The ground-state spin of Mn₇ as a pair of butterflies sharing a body site

Sites 1, 3 are Mn³⁺ (s = 2); sites 2, 4, 5, 6, 7 are Mn²⁺ (s = 5/2). H = Σ J Sᵢ·Sⱼ over 10 bonds (model values, cm⁻¹):
J = 6 on 1–4, 1–5, 3–6, 3–7
J = 4 on 1–2, 2–3
J = 3 on 2–4, 2–5, 2–6, 2–7
Without diagonalizing, which total spin from 1/2 to 33/2 has the least energy E(S)? M is the total Sᶻ.

Bounds are rounded outwards (lower ones down, upper ones up). Differences and the percentage come from the printed bounds.

Lieb–Mattis fails on the loop 1–2–4–1, with its 3 antiferromagnetic bonds. A best collinear state turns 4, 5, 6, 7 down and frustrates 1–2, 2–3, for an energy −235 + 2×40 = −155 and |M| = 7/2.

S(A) sums the spins on the sites A, and a ⊗ b → c gives the sizes of two spins and of their sum. In a coupled state Sᵢ acts as gᵢS(A) (projection theorem), with g = 1 at first. Joining A to B adds the energy K times the product S(A)·S(B), where K = Σ J gᵢgⱼ over the bonds between them:
  Align S(4,5) to 5: g = 1/2.
  Align S(6,7) to 5: g = 1/2.
  S₁ with S(4,5), 2 ⊗ 5 → 3: product (12 − 6 − 30)/2 = −12, K = 2×6×(1/2) = 6, energy −72; g scales by (6 − 12)/12 = −1/2 and 3/2.
  S₃ with S(6,7), 2 ⊗ 5 → 3: product (12 − 6 − 30)/2 = −12, K = 2×6×(1/2) = 6, energy −72; g scales by (6 − 12)/12 = −1/2 and 3/2.
  S(1,4,5) with S(3,6,7), 3 ⊗ 3 → 6: product (42 − 12 − 12)/2 = 9, K = 0, energy 0; g scales by 1/2 and 1/2.
  S(1,3…7) with S₂, 6 ⊗ 5/2 → 7/2: product (15.75 − 42 − 8.75)/2 = −17.5, K = 2×4×(−1/4) + 4×3×(3/8) = 2.5, energy −43.75.
So min E ≤ −2×72 − 43.75 = −187.75, with S = 7/2. A matrix-product state certifies E(7/2) ≤ −187.96. Any sector with a lower bound above that is out.

Split H − 24M into solvable pieces, whose minima add up to a lower bound. M′ is a piece's own M:
  4 S₁·S(4,5) − 16M′ is least at 2 ⊗ 5 → 3: 4×(−12) − 16×3 = −96; likewise S₃·S(6,7)
  0.5 S₂·S(4,6) − 2M′ is least at 5/2 ⊗ 5 → 7/2: 0.5×(−11.5) − 2×(7/2) = −12.75; likewise S₂·S(4,7), S₂·S(5,6) and S₂·S(5,7)
  S(1,2,4)² − 4M′ is least at spin 1: 2 − 4×1 = −2; likewise S(1,2,5)², S(2,3,6)² and S(2,3,7)²
Bonds in several pieces get their full J: 2×2 = 4 on 1–2; 4 + 2 = 6 on 1–4; 2 + 2×0.5 = 3 on 2–4 (and bonds equivalent by symmetry). The pieces' fields total 16 + 2×4 = 24 on 1, 3; 4×4 + 4×2 = 24 on 2; 16 + 4 + 2×2 = 24 on 4, 5, 6, 7. Subtract the squares' s(s+1) terms, 94. The sum is −2×96 − 4×12.75 − 4×2 − 94 = −345, so at M = S, E(S) ≥ −345 + 24S. That reaches −187.96 at S ≈ 6.54, and excludes S ≥ 15/2.

A moment bound minimizes ⟨H⟩ requiring only ⟨O†O⟩ ≥ 0 for spin polynomials O of a given degree (at degree 3, scalars and vectors on connected sites), and that S² acts as S(S+1) in the moments used. Optimality adds two facts about a sector's lowest state: ⟨[H, Sᵢ·Sⱼ×Sₖ]⟩ = 0, and ⟨[O, [H, O]]⟩ ≥ 0 for O = Σ c Sᵢ·Sⱼ. Certified bounds on E(S) (costs are for S = 7/2), with a dash where one wasn't run:
S | multiplets | degree 1 (7 moments, <0.1 s) ≥ | degree 2 (61, <0.1 s) ≥ | + optimality (61, <0.1 s) ≥ | + degree 3 (219, 0.5 s) ≥ | trial ≤
1/2 | 835 | −201.32 | −169.79 | – | – | –
3/2 | 1560 | −208.26 | −175.89 | – | – | –
5/2 | 2085 | −214.72 | −181.96 | −181.96 | −181.92 | −181.91
7/2 | 2360 | −220.90 | −188.00 | −188.00 | −187.97 | −187.96
9/2 | 2385 | −214.87 | −179.66 | −179.59 | −178.76 | −178.68
11/2 | 2200 | −204.75 | −167.46 | – | – | –
13/2 | 1870 | −190.62 | −151.61 | – | – | –
The spins not listed are already excluded.

Degree 1 removes none; degree 2 removes S = 1/2, 3/2, 5/2, 9/2, 11/2 and 13/2. E(7/2) is enclosed to 0.01 cm⁻¹ (0.0053% of 187.96). So the ground state has S = 7/2, as the collinear state suggests. The lowest level of another spin lies between −181.92 + 187.96 = 6.04 and −181.91 + 187.97 = 6.06 cm⁻¹ higher.

Uncertified mean ⟨Sᶻᵢ⟩ at M = S = 7/2 in the last relaxation (trial state in brackets): −1.29 (−1.29) on {1,3}, −1.94 (−1.94) on {2}, 2.00 (2.00) on {4,5,6,7}. Over all sites they add up to M, apart from rounding.